Slowest relaxation of exchange of quanta between equally spaced levels

N particles react by
A + C ⇌ 2B, k = 1 forward, 6 back
A + D ⇌ B + C, k = 2 forward, 3 back
A + E ⇌ B + D, k = 1 forward, 9 back
A + E ⇌ 2C, k = 4 forward, 9 back
A + F ⇌ B + E, k = 1 forward, 1 back
A + F ⇌ C + D, k = 2 forward, 3 back
B + D ⇌ 2C, k = 4 forward, 1 back
B + E ⇌ C + D, k = 2 forward, 3 back
B + F ⇌ C + E, k = 6 forward, 1 back
B + F ⇌ 2D, k = 1 forward, 1 back
C + E ⇌ 2D, k = 1 forward, 6 back
C + F ⇌ D + E, k = 3 forward, 2 back
D + F ⇌ 2E, k = 9 forward, 1 back
at rates k·nn′/N, or k·n(n − 1)/N for like reactants. Bound the master equation's least nonzero decay rate Δ, over all compositions, as N → ∞.

All bounds are rounded outwards (lower ones down, upper ones up).

Write dp/dt = −Hp/N. Detailed balance holds at A:B:C:D:E:F = 3:1:2:1:3:1, so H is similar to a sum of positive terms hᵢⱼ, one for each pair of particles. It conserves n(B) + 2n(C) + 3n(D) + 4n(E) + 5n(F). Two particles: H = [[1,−12], [−1,12]] on AC,BB; H = [[2,−3], [−2,3]] on AD,BC; H = [[5,−9,−18], [−1,13,−2], [−4,−4,20]] on AE,BD,CC; H = [[3,−1,−3], [−1,3,−3], [−2,−2,6]] on AF,BE,CD; H = [[7,−1,−2], [−6,2,−12], [−1,−1,14]] on BF,CE,DD; H = [[3,−2], [−3,2]] on CF,DE; H = [[9,−2], [−9,2]] on DF,EE; and H = 0 on any other pair. So a pair term has norm 24.

Upper bounds. The fractions obey a′ = −ac − 2ad − 5ae − 3af + 6b² + 3bc + 9bd + be + 9c² + 3cd, b′ = 2ac + 2ad + ae + af − 12b² − 3bc − 13bd − 3be − 7bf + c² + 3cd + ce + d², c′ = −ac + 2ad + 8ae + 2af + 6b² − 3bc + 8bd + 2be + 6bf − 20c² − 6cd − 2ce − 3cf + 6d² + 2de, d′ = −2ad + ae + 2af + 3bc − 13bd + 2be + 2bf + c² − 6cd + 2ce + 3cf − 14d² − 2de − 9df + e², e′ = −5ae + af + 9bd − 3be + 6bf + 9c² + 3cd − 2ce + 3cf + 6d² − 2de + 18df − 2e², f′ = −3af + be − 7bf + 3cd + ce − 3cf + d² + 2de − 9df + e². Near an equilibrium, linear observables are eigenfunctions up to an error of order 1/√N, so each nonzero eigenvalue x of the linearized dynamics is at least Δ. Among the species present, its matrix is minus the Jacobian. For absent species it is instead minus the rate matrix of one such particle in that background, which counts as lost when a reaction leaves two of them. A search for equilibria with low x gave these examples. By composition A:B:C:D:E:F,
1:0:0:0:0:0 has [[0,0,0,0,0,0], [0,0,0,0,0,0], [0,0,1,0,0,0], [0,0,0,2,0,0], [0,0,0,0,5,0], [0,0,0,0,0,3]], x²(x − 1)(x − 2)(x − 3)(x − 5) = 0, so Δ ≤ 1.
0:0:0:0:0:1 has [[3,0,0,0,0,0], [0,7,0,0,0,0], [0,0,3,0,0,0], [0,0,0,9,0,0], [0,0,0,0,0,0], [0,0,0,0,0,0]], x²(x − 3)²(x − 7)(x − 9) = 0, so Δ ≤ 3.
3:4:32:64:768:1024 has [[7072,−1488,−777,−126,11,9], [−1984,10496,−1018,−178,−23,25], [−8288,−8144,6287,−2150,−96,66], [−2688,−2848,−4300,12794,−1483,466], [2816,−4416,−2304,−17796,3291,−1275], [3072,6400,2112,7456,−1700,709]]/1895, so Δ ≤ 1.878.
3:1:2:1:3:1 has [[22,−30,−39,−9,14,9], [−10,59,−13,−1,−2,4], [−26,−26,101,−20,−24,−6], [−3,−1,−10,74,−13,−5], [14,−6,−36,−39,36,−33], [3,4,−3,−5,−11,31]]/11, x²(14641x⁴ − 429913x³ + 4514147x² − 20082557x + 31852840) = 0, so Δ ≤ 3.981.
3:2:8:8:48:32 has [[360,−168,−171,−36,13,9], [−112,544,−88,−20,−5,11], [−456,−352,569,−166,−28,6], [−96,−80,−166,688,−103,38], [208,−120,−168,−618,245,−183], [96,176,24,152,−122,119]]/101, so Δ ≤ 2.481.

Lower bounds. H² sums products of pair terms that coincide (≥ 0), share one particle (T) or are disjoint (R ≥ 0). If T + tR ≥ κH for n particles and some fixed t, averaging over the n-subsets of N particles gives T + tR(n − 3)/(N − 3) ≥ κH(N − 2)/(n − 2). For large N the left side is at most H², so Δ ≥ κ/(n − 2). For n = 3, κ is the least generalized eigenvalue away from the zero mode. On the worst classes of connected states on which H acts:
AAC,ABB: H = [[2,−12], [−2,12]], T = [[2,−12], [−2,12]], κ = 1
AAE,ABD,ACC,BBC: H = [[10,−9,−18,0], [−2,15,−2,−6], [−8,−4,22,−12], [0,−2,−2,18]], T = [[50,−63,−126,270], [−14,67,22,−144], [−56,44,154,−300], [20,−48,−50,174]], 47κ³ − 829κ² + 2827κ − 1769 = 0, κ = 0.8088
AAF,ABE,ACD,BBD,BCC: H = [[6,−1,−3,0,0], [−2,8,−3,−18,−18], [−4,−2,9,−12,−6], [0,−1,−1,38,−2], [0,−4,−2,−8,26]], T = [[18,−8,−18,54,36], [−16,40,33,−468,−126], [−24,22,52,−324,−120], [6,−26,−27,962,−56], [16,−28,−40,−224,266]], 495κ⁴ − 19967κ³ + 210892κ² − 603376κ + 493778 = 0, κ = 1.484
AEF,BDF,BEE,CCF,CDE,DDD: H = [[8,−9,−2,−18,−3,0], [−1,29,−2,−2,−1,−6], [−1,−9,8,0,−3,0], [−4,−4,0,26,−2,0], [−2,−6,−4,−6,10,−36], [0,−1,0,0,−1,42]], T = [[31,−135,−2,−144,21,162], [−15,546,−46,−38,−13,−300], [−1,−207,42,54,−18,162], [−32,−76,24,258,−46,96], [14,−78,−24,−138,92,−1296], [3,−50,6,8,−36,1176]], κ = 1.319
AFF,BEF,CDF,CEE,DDE: H = [[6,−1,−3,0,0], [−2,10,−3,−2,−2], [−4,−2,18,−2,−4], [0,−6,−9,6,−12], [0,−1,−3,−2,18]], T = [[18,−10,−45,8,14], [−20,49,−30,−8,10], [−60,−20,210,−14,−96], [48,−24,−63,24,−60], [14,5,−72,−10,132]], 67κ⁴ − 1517κ³ + 9772κ² − 15301κ − 19109 = 0, κ = −0.7944
BFF,CEF,DDF,DEE: H = [[14,−1,−2,0], [−12,5,−12,−4], [−2,−1,32,−2], [0,−3,−18,6]], T = [[98,−10,−50,8], [−120,24,−168,0], [−50,−14,668,−50], [72,0,−450,42]], 15κ³ − 446κ² + 2867κ − 2880 = 0, κ = 1.230
CFF,DEF,EEE: H = [[6,−2,0], [−6,11,−6], [0,−9,6]], T = [[18,−24,12], [−72,78,−36], [54,−54,24]], κ² − 7κ − 6 = 0, κ = (7 − √73)/2
That proves nothing.
For n = 4, t = 1, κ is the least generalized eigenvalue away from the zero mode. On the worst classes of connected states on which H acts:
AAAC,AABB: H = [[3,−12], [−3,12]], T + R = [[6,−24], [−6,24]], κ = 2
the 8 states connected to AEFF: κ = 0.6615
AFFF,BEFF,CDFF,CEEF,DDEF,DEEE: H = [[9,−1,−3,0,0,0], [−3,17,−3,−2,−2,0], [−6,−2,30,−2,−4,0], [0,−12,−18,9,−12,−6], [0,−2,−6,−2,36,−6], [0,0,0,−3,−18,12]], T + R = [[54,−20,−90,8,14,0], [−60,196,−60,−28,−40,24], [−180,−40,708,−44,−216,36], [144,−168,−396,102,−156,−24], [42,−40,−324,−26,1028,−210], [0,72,162,−12,−630,174]], κ = 1.621
BFFF,CEFF,DDFF,DEEF,EEEE: H = [[21,−1,−2,0,0], [−18,8,−12,−4,0], [−3,−1,50,−2,0], [0,−6,−36,15,−12], [0,0,0,−9,12]], T + R = [[294,−20,−100,8,0], [−360,66,−336,−48,48], [−150,−28,1984,−104,24], [216,−72,−1872,288,−192], [0,54,324,−144,120]], 11κ⁴ − 756κ³ + 14863κ² − 92454κ + 38016 = 0, κ = 0.4419
So Δ ≥ 0.220.

Lower bounds on Δ as n grows. Knabe's version uses only the n-particle gap ε and the pair term's norm, and the other columns are κ/(n − 2):
n | largest matrix | gap ε of H ≥ | Knabe (ε − 24)/(n − 2) | t = 0 | t = 1 | t = 100 | seconds
3 | 6 | 5.618 | none | fails (≈ −0.79) | fails (≈ −0.79) | fails (≈ −0.79) | 0.06
4 | 12 | 7.826 | none | 0.170 | 0.220 | 0.341 | 0.2
5 | 20 | 9.545 | none | 0.677 | 0.736 | 0.809 | 0.2
7 | 49 | 12.9 | none | 0.947 | 1 | 1 | 0.7
10 | 141 | 18.4 | none | 0.977 | 0.999999 | 0.999999 | 1

So Δ = 1 exactly. A worst state (uncertified) at n = 10, t = 100 has mean composition 84:12:4:≈0:≈0:≈0%, against 100:0:0:0:0:0% for the best equilibrium above.